Completing the square for a quartic potential on the line

(a) A particle on the line has H = −d²/dx² + V with V = 9x⁴ − |x|³/4 − 9|x| (ħ²/2m = 1). E₀ is its lowest energy among odd states. Bound E₀ from below by factorizing H, and from above by a trial state.
(b) As in (a), with V = 9x⁴ − 2|x|³ − 9|x|.
(c) As in (a), with V = 9x⁴ − 9|x|³ − 9|x|.

Bounds are rounded outwards (lower ones down, upper ones up). Gaps, and the percentages by which bounds miss, come from the rounded numbers as printed.

(a) Writing ψ = xf(|x|) makes f a radial function in 3 dimensions, with ∇²f = f″ + 2f′/x and weight x². Below, x stands for |x|.

For real W(x), integrating ‖f′ + Wf‖² by parts gives H = A†A + U, with A = d/dx + W and U = V + div W − W², where div W = W′ + 2W/x (it is enough to treat f that vanish near x = 0). As A†A ≥ 0, E₀ ≥ inf U, and a number lies under U if the difference can be written with no negative term.

With W = ax², U = (9 − a²)x⁴ − x³/4 + (4a − 9)x, and inf U is largest near a = 3.00. For W = 2x²,
  div W = 8x and W² = 4x⁴
  U = 5x⁴ − x³/4 − x
  U + 8/25 = 5x⁴ − x³/4 − x + 8/25 = (x − 2/5)²(5x² + 15x/4 + 2) + x²/5 ≥ 0
so E₀ ≥ −8/25 = −0.32.

Upper bound. The mean energy of any trial state is at least E₀. The state f = e^(−a²x²/2) has ⟨xⁿ⁺²⟩/⟨xⁿ⟩ = (n + 3)/(2a²) and ⟨x⟩ = 2/(√π·a), and kinetic energy 3a²/2. So ⟨H⟩ = 3a²/2 + 135/(4a⁴) − 1/(√π·a³) − 18/(√π·a), which has a minimum near a = 1.73, and a = 5/3 gives E₀ ≤ 25/6 + 2187/500 − 27/(125√π) − 54/(5√π) < 2.33.

So −0.32 ≤ E₀ ≤ 2.33, a gap of 42% of the height above the bottom of the well (6.29). Numerically (uncertified) E₀ ≈ 1.972. On the same scale the lower bound misses it by 36%, and the upper by 5.7%. In the numerical state, ⟨A†A⟩ makes up 28% of E₀ + 8/25 and ⟨U + 8/25⟩ the other 72%.

(b) With W = ax², U = (9 − a²)x⁴ − 2x³ + (4a − 9)x, and inf U is largest near a = 2.88. For W = 5x²/2,
  div W = 10x and W² = 25x⁴/4
  U = 11x⁴/4 − 2x³ + x
  U = (11/4)x²(x − 1)² + (7/2)x(x − 11/28)² + 103x/224 ≥ 0
so E₀ ≥ 0.

Upper bound. The state f = e^(−a²x²/2) has ⟨xⁿ⁺²⟩/⟨xⁿ⟩ = (n + 3)/(2a²) and ⟨x⟩ = 2/(√π·a), and kinetic energy 3a²/2. So ⟨H⟩ = 3a²/2 + 135/(4a⁴) − 8/(√π·a³) − 18/(√π·a), which has a minimum near a = 1.67, and a = 5/3 gives E₀ ≤ 25/6 + 2187/500 − 216/(125√π) − 54/(5√π) < 1.48.

So 0.00 ≤ E₀ ≤ 1.48, a gap of 25% of the height above the bottom of the well (5.95). Numerically (uncertified) E₀ ≈ 1.119. On the same scale the lower bound misses it by 19%, and the upper by 6.1%. In the numerical state, ⟨A†A⟩ makes up 7% of E₀ and ⟨U⟩ the other 93%.

(c) With W = ax², U = (9 − a²)x⁴ − 9x³ + (4a − 9)x, and inf U is largest near a = 1.51. For W = 3x²/2,
  div W = 6x and W² = 9x⁴/4
  U = 27x⁴/4 − 9x³ − 3x
  U + 87/16 = 27x⁴/4 − 9x³ − 3x + 87/16 = (27/4)(x² − 2x/3 − 1/2)² + (15/4)(x − 1)² ≥ 0
so E₀ ≥ −87/16 > −5.44.

With W = bx² + ax, U = (9 − b²)x⁴ − (2ab + 9)x³ − a²x² + (4b − 9)x + 3a, and inf U is largest near a = −1.35 and b = 2.74. For W = 69x²/25 − 34x/25,
  div W = 276x/25 − 102/25 and W² = 4761x⁴/625 − 4692x³/625 + 1156x²/625
  U = 864x⁴/625 − 933x³/625 − 1156x²/625 + 51x/25 − 102/25
  U + 102/25 = x(x − 7/6)²(864x/625 + 458/625) + x(x − 379/375)² + 1981x/93750 ≥ 0
so E₀ ≥ −102/25 = −4.08.

Upper bound. The state f = e^(−a²x²/2) has ⟨xⁿ⁺²⟩/⟨xⁿ⟩ = (n + 3)/(2a²) and ⟨x⟩ = 2/(√π·a), and kinetic energy 3a²/2. So ⟨H⟩ = 3a²/2 + 135/(4a⁴) − 36/(√π·a³) − 18/(√π·a), which has a minimum near a = 1.40, and a = 3/2 gives E₀ ≤ 27/8 + 20/3 − 32/(3√π) − 12/√π < −2.74.

So −4.08 ≤ E₀ ≤ −2.74, a gap of 26% of the height above the bottom of the well (5.18). Numerically (uncertified) E₀ ≈ −3.818. On the same scale the lower bounds −5.44 and −4.08 miss it by 31% and 5.1%, and the upper by 21%. In the numerical state, and for the last W, ⟨A†A⟩ makes up 1% of E₀ + 102/25 and ⟨U + 102/25⟩ the other 99%.